Relaxation rate of a kinetically constrained three-state chain

In equilibrium the sites of an infinite chain independently hold 0, 1 or 2, with probabilities 1/3, 1/3 and 1/3. Site i is redrawn at rate 1 in the surroundings 0·1, 1·1, 2·0, 2·1, 2·2 (the dot is site i), and is frozen otherwise. Bound the generator's gap Δ.

All bounds are rounded outwards (lower ones down, upper ones up). The percentage width comes from the printed bounds.

Minus the generator is H = Σhᵢ, where hᵢ = g(1 − average over site i), and the rate g depends on the context, which is written with a dot for that site. A site with 1 on its right is always mobile, so that string can spread to free any site, and only constants are invariant.

On 2 free sites (in parentheses) between fixed ones, the nonzero blocks of H are
0(00,01,02,10,11,12,20,21,22)1 (and 3 more with this spectrum): [[2,−1,−1,0,0,0,0,0,0], [−1,4,−1,0,−1,0,0,−1,0], [−1,−1,2,0,0,0,0,0,0], [0,0,0,2,−1,−1,0,0,0], [0,−1,0,−1,4,−1,0,−1,0], [0,0,0,−1,−1,2,0,0,0], [0,0,0,0,0,0,2,−1,−1], [0,−1,0,0,−1,0,−1,4,−1], [0,0,0,0,0,0,−1,−1,2]]/3, characteristic polynomial x(x − 1)⁴(3x² − 6x + 1)², eigenvalues 0, (3 − √6)/3 (×2), 1 (×4), (3 + √6)/3 (×2)
0(01,11,20,21,22)0 (and 3 more with this spectrum): [[2,−1,0,−1,0], [−1,2,0,−1,0], [0,0,2,−1,−1], [−1,−1,−1,4,−1], [0,0,−1,−1,2]]/3, eigenvalues 0, 1/3, 1 (×2), 5/3
2(00,01,02,10,11,12,20,21,22)1: [[4,−1,−1,−1,0,0,−1,0,0], [−1,4,−1,0,−1,0,0,−1,0], [−1,−1,4,0,0,−1,0,0,−1], [−1,0,0,4,−1,−1,−1,0,0], [0,−1,0,−1,4,−1,0,−1,0], [0,0,−1,−1,−1,4,0,0,−1], [−1,0,0,−1,0,0,4,−1,−1], [0,−1,0,0,−1,0,−1,4,−1], [0,0,−1,0,0,−1,−1,−1,4]]/3, eigenvalues 0, 1 (×4), 2 (×4)

Upper bounds. A test function Σₓe^(ikx)uₓ gives Δ ≤ f/S, its Dirichlet form over its variance, per site. Below, [w] is 1 where the string w occurs and 0 elsewhere. For u = [000] at k = 0, f sums probability × rate × |change|² over one direction of each move that contributes: 00(1→0)1 1/81 × 1/3 × 1; 00(2→0)1 1/81 × 1/3 × 1; 2(1→0)00 1/81 × 1/3 × 1; 2(2→0)00 1/81 × 1/3 × 1. S is the Fourier sum of the covariances at all distances. The best few distinct bounds from each length of string, with k the best multiple of π/2 or π/3 for each u:
u | mean | covariance at distance 0, 1, … | k | S | f | Δ ≤
[0] | 1/3 | 2/9 | 0 | 2/9 | 10/81 | 5/9
[00] | 1/9 | 8/81, 2/81 | 0 | 4/27 | 4/81 | 1/3
[02] | 1/9 | 8/81, −1/81 | π | 10/81 | 4/81 | 2/5
[000] | 1/27 | 26/729, 8/729, 2/729 | 0 | 46/729 | 4/243 | 6/23
[002] | 1/27 | 26/729, −1/729, −1/729 | π/2 | 28/729 | 4/243 | 3/7
Optimizing u on 1, 2, 3, 4, 5 sites (2, 6, 18, 54, 162 parameters, 0.08 s) gives Δ ≤ 5/9, 0.176, 0.106, 0.0878, 0.0691 at k = 0, π, π, 0, 0.

Lower bounds. Let εₘ be the least nonzero level of m consecutive terms with the worst fixed boundary. Terms more than 1 apart commute, so their products are ≥ 0, and ‖h‖ ≤ 1. Squaring the block and adding its translates, as Knabe did, then gives Δ ≥ (mεₘ − 1)/(m − 1), which no length below makes positive. More flexibly, a semidefinite program makes Σᵢⱼhᵢhⱼ/(m − |i − j|) − γΣhᵢ/m + Y⊗1 − 1⊗Y ≥ 0 on the block, where Y acts on the excited states of m − 1 terms, within each class of strings that they connect. Over all translates Y cancels and only distant products are missing, so H² ≥ γH and Δ ≥ γ.
m | largest matrix | εₘ ≥ | that boundary | unknowns in Y | γ | seconds
2 | 9 | 0.1835 | 0…1 | 15 | fails (≈ −0.60) | 0.01
3 | 27 | 0.0310 | 0…0 | 220 | fails (≈ −0.057) | 0.07
4 | 81 | 0.0437 | 0…0 | 2767 | 0.0132 | 4
5 | 243 | 0.0341 | 0…1 | – | not run | 0.2

What mattered at m = 4. Each version of that inequality is limited by a worst block state (uncertified), whose products at distance 0, 1, … add up to about the best γ, in units of its energy. With Y = 0 it has 11, 39, 39, 11% of its energy on successive terms (averaged over degenerate states), whereas Y forces equal shares.
version | % of its energy in the leading contexts | products by distance | γ
Y = 0 | 0·1: 27, 2·0: 27, 1·1: 19, 2·2: 19, the rest: 7 (100% in all before rounding) | 1.000, −1.287, 0.021, ≈0 | none
no products beyond distance 1 | 0·1: 37, 2·0: 37, 1·1: 12, 2·2: 12, the rest: 2 | 1.000, −1.173 | none
full | 0·1: 42.6, 2·0: 42.6, 1·1: 7.0, 2·2: 7.0, the rest: 0.8 | 1.0000, −1.1085, 0.1153, 0.0064 | 0.0132

So 0.0132 ≤ Δ ≤ 0.0691, a width of 81% of the upper bound.